Five quantum particles joined as a network of 5 bonds: bounds from springs

Five distinguishable particles of mass 1 move in the one-dimensional continuum at zero total momentum. They are bonded along 12, 13, 15, 23, 34, and H = Σpᵢ²/2mᵢ + Σ_bonds v(r), with ħ = 1. Bound the ground-state energy E for v = ln r and v = r^(3/2).

Bounds are rounded outwards (lower ones down, upper ones up), and the constants in their formulas in the safe direction. Percentages come from the printed numbers.

If the kinetic energy is at least Σap², with each p conjugate to its bond, then E is at least the sum of the lowest levels e(a) of ap² + v. The naive split divides each particle's 1/2m equally among its bonds. Any springs kr²/2 on the bonds give a split that wastes nothing: if their ground state has ⟨r²⟩ = (1/2)D on a bond, then a = kD²/2 and p = Σₗ⟨rₗ·r⟩pₗ/⟨r²⟩ (optimized Hall–Post). In the tables D, a and e are rounded down in turn, and sums count each bond of a row. For k = 1 the normal modes' z = ω² solve (z² − 5z + 3)(z² − 5z + 5) = 0, and are 0.697, 1.38, 3.62, 4.30, so Σω = ΣD ≈ 5.99.
bonds | naive a | D | a
12, 23 | 1/6 + 1/4 = 5/12 | 1.121737 | 0.629146
13 | 1/6 + 1/6 = 1/3 | 1.084345 | 0.587902
15, 34 | 1/6 + 1/2 = 2/3 | 1.329588 | 0.883902

For v = ln r, scaling gives e(a) ≥ −0.529838 + (ln a)/2. The best springs obey k ∝ 1/D, solved by iteration (0.04 s) and rounded.
bond | naive e | e at k = 1 | tuned k | D | a | e
12 (×2) | −0.9676 | −0.76154 | 0.96 | 1.14701 | 0.63150 | −0.75967
13 | −1.0792 | −0.79544 | 1 | 1.10484 | 0.61033 | −0.77672
15 (×2) | −0.7326 | −0.59155 | 0.7 | 1.57305 | 0.86607 | −0.60174
Summing over bonds gives E ≥ −4.4796 (naive), −3.50162 (k = 1) and −3.49954 (tuned k). Parabolas α + 3.29 kr²/2 that touch v lie above it, so envelope theory gives Σα + (1/2)Σω ≤ −5.0797 + 2.7547 × √3.29, and E ≤ −0.0831. A Gaussian with variances sD has ⟨H⟩ ≤ 0.68868/s + 2.5 ln s − 2.5358, so E ≤ −3.2589 at s = 0.275. Write it as exp(−ρ²/4s). Any function of this hyperradius ρ sees at most −0.68868∇² + 5 ln ρ − 5.3256 in 4 dimensions, the operator that reproduces those terms, so E ≤ −3.3507. A sum of 50 Gaussians reaches −3.4416 (7.6 s).
Thus −3.49954 ≤ E ≤ −3.4416. Relative to ⟨T⟩ = 2.5, the three splits fall short by 42%, 2.4% and 2.3%, and the envelope misses by 134%. Tuning the springs closes 3% of the gap left at k = 1.

For v = r^(3/2), scaling gives e(a) ≥ 1.00118 a^(3/7). The best springs obey k ∝ 1/D^(1/4), solved by iteration (0.04 s) and rounded.
bond | naive e | e at k = 1 | tuned k | D | a | e
12 (×2) | 0.6879 | 0.820848 | 0.99 | 1.127507 | 0.629279 | 0.820922
13 | 0.6252 | 0.797338 | 1 | 1.088514 | 0.592431 | 0.799965
15 (×2) | 0.8414 | 0.949603 | 0.94 | 1.369057 | 0.880929 | 0.948233
Summing over bonds gives E ≥ 3.6838 (naive), 4.338240 (k = 1) and 4.338275 (tuned k). Parabolas α + 1.9 kr²/2 that touch v lie above it, so envelope theory gives Σα + (1/2)Σω ≤ 0.6728 + 2.9475 × √1.9, and E ≤ 4.7357. A Gaussian with variances sD has ⟨H⟩ ≤ 0.73686/s + 4.9757 s^(3/4), so E ≤ 4.3447 at s = 0.396. Functions of its hyperradius see at most −0.73686∇² + 1.8395 ρ^(3/2) in 4 dimensions, so E ≤ 4.3418. A sum of 50 Gaussians reaches 4.3397 (9.7 s).
Thus 4.338275 ≤ E ≤ 4.3397. Relative to the best upper bound, the three splits fall short by 15%, 0.034% and 0.033%, and the envelope misses by 9.1%. Tuning the springs closes 2% of the gap left at k = 1.